Completing the square for a particle on the 3-sphere

(a) A particle on the unit 3-sphere has H = −∇² + V with V = 6 cos²θ (ħ²/2m = 1), where θ is the angle from a pole. E₀ is its lowest energy. Bound E₀ from below by factorizing H, and from above by a trial state.
(b) As in (a), with V = 16 cos²θ.

Bounds are rounded outwards (lower ones down, upper ones up). Gaps, and the percentages by which bounds miss, come from the rounded numbers as printed.

(a) The ground state has no node, so work among functions of θ alone. Here ∇²ψ = ψ″ + 2ψ′ cot θ, with weight sin²θ. With c = cos θ ∈ [−1, 1], V = 6c².

For real W(θ), integrating ‖ψ′ + Wψ‖² by parts gives H = A†A + U, with A = d/dθ + W and U = V + div W − W², where div W = W′ + 2W cot θ. As A†A ≥ 0, E₀ ≥ inf U, and a number lies under U if the difference can be written with no negative term.

With W = ac sin θ, U = a²c⁴ + (−a² + 4a + 6)c² − a, and inf U is largest near a = −1.24. For W = −(5c/4) sin θ,
  div W = 5/4 − 5c² and W² = 25c²/16 − 25c⁴/16
  U = 25c⁴/16 − 9c²/16 + 5/4
  U − 599/500 = 25c⁴/16 − 9c²/16 + 13/250 = (25/16)(c² − 9/50)² + 11/8000 ≥ 0
so E₀ ≥ 599/500 = 1.198.

With W = (bc³ + ac) sin θ, U = b²c⁸ + (2ab − b²)c⁶ + (a² − 2ab + 6b)c⁴ + (−a² + 4a − 3b + 6)c² − a, and inf U is largest near a = −1.26 and b = −0.240. For W = (−6c³/25 − 63c/50) sin θ,
  div W = −36c⁴/25 − 108c²/25 + 63/50 and W² = −36c⁸/625 − 342c⁶/625 − 2457c⁴/2500 + 3969c²/2500
  U = 36c⁸/625 + 342c⁶/625 − 1143c⁴/2500 + 231c²/2500 + 63/50
  U − 63/50 = (36/625)c⁴(c² − 1/2)² + (378/625)c²(c² − 131/336)² + 261c²/560000 ≥ 0
so E₀ ≥ 63/50 = 1.26.

Upper bound. The mean energy of any trial state is at least E₀. Take ψ = 1 − 8c²/15, so that ψ′ = (16c/15) sin θ. Averaging over the normalized measure, ⟨cⁿ⁺²⟩/⟨cⁿ⟩ = (n + 1)/(n + 4) and odd moments vanish, so ⟨c²⟩ = 1/4, ⟨c⁴⟩ = 1/8 and ⟨c⁶⟩ = 5/64. Then
  norm = ⟨64c⁴/225 − 16c²/15 + 1⟩ = 8/225 − 4/15 + 1 = 173/225
  kinetic = ⟨−256c⁴/225 + 256c²/225⟩ = −32/225 + 64/225 = 32/225
  potential = ⟨128c⁶/75 − 32c⁴/5 + 6c²⟩ = 2/15 − 4/5 + 3/2 = 5/6
and E₀ ≤ (32/225 + 5/6)/(173/225) = 439/346 < 1.26879.

A more flexible state does better. Take ψ = 1 − 19c²/30 + 2c⁴/15, so that ψ′ = (19c/15 − 8c³/15) sin θ. With ⟨c⁸⟩ = 7/128 and ⟨c¹⁰⟩ = 21/512 as well,
  norm = ⟨4c⁸/225 − 38c⁶/225 + 601c⁴/900 − 19c²/15 + 1⟩ = 7/7200 − 19/1440 + 601/7200 − 19/60 + 1 = 1811/2400
  kinetic = ⟨−64c⁸/225 + 368c⁶/225 − 133c⁴/45 + 361c²/225⟩ = −7/450 + 23/180 − 133/360 + 361/900 = 259/1800
  potential = ⟨8c¹⁰/75 − 76c⁸/75 + 601c⁶/150 − 38c⁴/5 + 6c²⟩ = 7/1600 − 133/2400 + 601/1920 − 19/20 + 3/2 = 1559/1920
and E₀ ≤ (259/1800 + 1559/1920)/(1811/2400) = 27529/21732 < 1.26675.

So 1.26000 ≤ E₀ ≤ 1.26675, a gap of 0.53% of the zero-point energy. Numerically (uncertified) E₀ ≈ 1.266735. On the same scale the lower bounds 1.19800 and 1.26000 miss it by 5.4% and 0.53%, and the upper bounds 1.26879 and 1.26675 by 0.16% and 0.0012%. In the numerical state, and for the last W, ⟨A†A⟩ makes up under 1% of E₀ − 63/50 and ⟨U − 63/50⟩ the rest.

(b) With c = cos θ ∈ [−1, 1], V = 16c².

With W = ac sin θ, U = a²c⁴ + (−a² + 4a + 16)c² − a, and inf U is largest near a = −2.65. For W = −(8c/3) sin θ,
  div W = 8/3 − 32c²/3 and W² = 64c²/9 − 64c⁴/9
  U = 64c⁴/9 − 16c²/9 + 8/3
  U − 23/9 = 64c⁴/9 − 16c²/9 + 1/9 = (64/9)(c² − 1/8)² ≥ 0
so E₀ ≥ 23/9 > 2.5555.

With W = (bc³ + ac) sin θ, U = b²c⁸ + (2ab − b²)c⁶ + (a² − 2ab + 6b)c⁴ + (−a² + 4a − 3b + 16)c² − a, and inf U is largest near a = −2.71 and b = −0.864. For W = (−87c³/100 − 271c/100) sin θ,
  div W = −261c⁴/50 − 823c²/100 + 271/100 and W² = −7569c⁸/10000 − 7917c⁶/2000 − 26287c⁴/10000 + 73441c²/10000
  U = 7569c⁸/10000 + 7917c⁶/2000 − 25913c⁴/10000 + 4259c²/10000 + 271/100
  U − 271/100 = c²(c² − 1/3)²(7569c²/10000 + 37131/10000) + (3/4)c²(c² − 2/15)² ≥ 0
so E₀ ≥ 271/100 = 2.71.

Upper bound. Take ψ = 1 − c², so that ψ′ = 2c sin θ. Averaging over the normalized measure, ⟨cⁿ⁺²⟩/⟨cⁿ⟩ = (n + 1)/(n + 4) and odd moments vanish, so ⟨c²⟩ = 1/4, ⟨c⁴⟩ = 1/8 and ⟨c⁶⟩ = 5/64. Then
  norm = ⟨c⁴ − 2c² + 1⟩ = 1/8 − 1/2 + 1 = 5/8
  kinetic = ⟨−4c⁴ + 4c²⟩ = −1/2 + 1 = 1/2
  potential = ⟨16c⁶ − 32c⁴ + 16c²⟩ = 5/4 − 4 + 4 = 5/4
and E₀ ≤ (1/2 + 5/4)/(5/8) = 14/5 = 2.8.

A more flexible state does better. Take ψ = 1 − 13c²/10 + c⁴/2, so that ψ′ = (13c/5 − 2c³) sin θ. With ⟨c⁸⟩ = 7/128 and ⟨c¹⁰⟩ = 21/512 as well,
  norm = ⟨c⁸/4 − 13c⁶/10 + 269c⁴/100 − 13c²/5 + 1⟩ = 7/512 − 13/128 + 269/800 − 13/20 + 1 = 7659/12800
  kinetic = ⟨−4c⁸ + 72c⁶/5 − 429c⁴/25 + 169c²/25⟩ = −7/32 + 9/8 − 429/200 + 169/100 = 361/800
  potential = ⟨4c¹⁰ − 104c⁸/5 + 1076c⁶/25 − 208c⁴/5 + 16c²⟩ = 21/128 − 91/80 + 269/80 − 26/5 + 4 = 761/640
and E₀ ≤ (361/800 + 761/640)/(7659/12800) = 20996/7659 < 2.7414.

So 2.7100 ≤ E₀ ≤ 2.7414, a gap of 1.1% of the zero-point energy. Numerically (uncertified) E₀ ≈ 2.74082. On the same scale the lower bounds 2.5555 and 2.7100 miss it by 6.8% and 1.1%, and the upper bounds 2.8000 and 2.7414 by 2.2% and 0.021%. In the numerical state, and for the last W, ⟨A†A⟩ makes up 3% of E₀ − 271/100 and ⟨U − 271/100⟩ the other 97%.